Rydberg blockade on a 21-site patch of the maple-leaf lattice, at detuning Δ = 2

21 atoms sit on a triangular grid of spacing 1 (dots are empty):
   .   1   2   3   .
 4   5   6   7   .
   8   9   .  10  11
 .  12  13  14  15
  16  17  18  19   .
20  21   .   .   .
A radius of 1.3 blockades 40 pairs. No such pair may be doubly excited. In units of half the Rabi frequency, H = −Σ σˣᵢ − Δk on the allowed configurations, where k counts excited atoms and Δ = 2. Bound the lowest energy E₀.

Bounds, including those on Hψ/ψ, ⟨k⟩ and the cliques' levels, are rounded outwards (lower ones down, upper ones up). Widths come from the printed bounds.

Keeping the blockade only inside the cliques {1,2,6}, {3,7}, {4}, {5,8,9}, {10,11,15}, {12,13,17}, {14,18,19}, {16,20,21} enlarges the space, which can only lower the energy. Each clique is then a superatom whose drive grows as √size, with lowest level −(2 + √(4 + 4×3))/2 = −3, −(2 + √(4 + 4×2))/2 > −2.733 and −(2 + √(4 + 4×1))/2 > −2.415, so E₀ ≥ −6×3 − 2.733 − 2.415 = −23.148.

Off-diagonal elements are ≤ 0, so E₀ ≥ min Hψ/ψ for any ψ > 0 (Barta). The N(k) configurations with k excitations leave at most F(k) atoms free to be excited. Take ψ = 1.1ᵏ. Then Hψ/ψ (last column) is lowest for an excited set that leaves the most free:
k | N | such a set | its free atoms | F | −k/1.1 − 2k − 1.1F ≥
0 | 1 | {} | {1…21} | 21 | −23.1
1 | 21 | {3} | {1,4,5,6,8…21} | 18 | −22.71
2 | 170 | {1,3} | {4,8…21} | 15 | −22.32
3 | 676 | {1,3,4} | {9…21} | 13 | −23.03
4 | 1397 | {1,3,4,9} | {10,11,14…21} | 10 | −22.64
5 | 1469 | {1,3,4,9,11} | {14,16…21} | 7 | −22.25
6 | 722 | {1,3,4,9,17,20} | {10,11,14,15,19} | 5 | −22.96
7 | 138 | {1,3,4,9,11,17,20} | {14,19} | 2 | −22.57
8 | 5 | {1,3,4,9,10,17,19,20} | {} | 0 | −23.28
So this ψ gives E₀ ≥ −23.28. From above, ψ = 1.6ᵏ weights the rows by N×2.56ᵏ ≈ 1, 53.8, 1114, 11,341, 60,001, 161,518, 203,225, 99,439, 9223. The unrounded weights give ⟨k⟩ ≥ 5.629, so E₀ ≤ −(2 + 2/1.6)⟨k⟩ ≤ −18.29.

Now let ψ be any function of k. Barta gives E₀ ≥ −22.7 if every ratio r(k) = ψ(k+1)/ψ(k) has F(k)r(k) ≤ 22.7 − 2k − k/r(k−1). Rounding each down:
  r(0) = 22.7/21 → 1.0809
  r(1) = (22.7 − 2 − 1/1.0809)/18 → 1.0986
  r(2) = (22.7 − 4 − 2/1.0986)/15 → 1.1253
  r(3) = (22.7 − 6 − 3/1.1253)/13 → 1.0795
  r(4) = (22.7 − 8 − 4/1.0795)/10 → 1.0994
  r(5) = (22.7 − 10 − 5/1.0994)/7 → 1.1645
  r(6) = (22.7 − 12 − 6/1.1645)/5 → 1.1095
  r(7) = (22.7 − 14 − 7/1.1095)/2 → 1.1954
and finally 22.7 − 16 − 8/1.1954 ≈ 0.0077 ≥ 0. This is a tridiagonal eigenproblem with squared off-diagonals (k+1)F(k) = 21, 36, 45, 52, 50, 42, 35, 16. Rayleigh's upper bound replaces F(k) by its mean (k+1)N(k+1)/N(k), giving 21, 2²×170/21 ≈ 32.4, 3²×676/170 ≈ 35.8, 4²×1397/676 ≈ 33.1, 5²×1469/1397 ≈ 26.3, 6²×722/1469 ≈ 17.7, 7²×138/722 ≈ 9.37, 8²×5/138 ≈ 2.32.

Barta's and Rayleigh's bounds, each optimized separately, with parameters counted after symmetry and widths relative to the 4.1075 that driving provably gains below −16:
  ψ(k), from the two tridiagonal eigenvalues (8 parameters): [−22.6991, −18.4493], 103%
  a factor per excited atom (21 parameters, 0.1 s): [−21.7886, −20.0798], 42%
  × a function of k (28 parameters, 0.2 s): [−21.2905, −20.0818], 29%
  × a factor per free atom (45 parameters, 0.9 s): [−20.3423, −20.1046], 5.8%
  × pair factors at distance 2 in the blockade graph (87 parameters, 10 s): [−20.2099, −20.1055], 2.5%
  eigenvector (all 4599 configurations): [−20.1076, −20.1075]

Elsewhere ψ(k) gives [−4.53, −4.25] at Δ = −4, [−12.66, −10.27] at Δ = 0 and [−160.81, −160.11] at Δ = 20. For large Δ the ends approach −8Δ − 16/Δ and −8Δ − 2.32/Δ.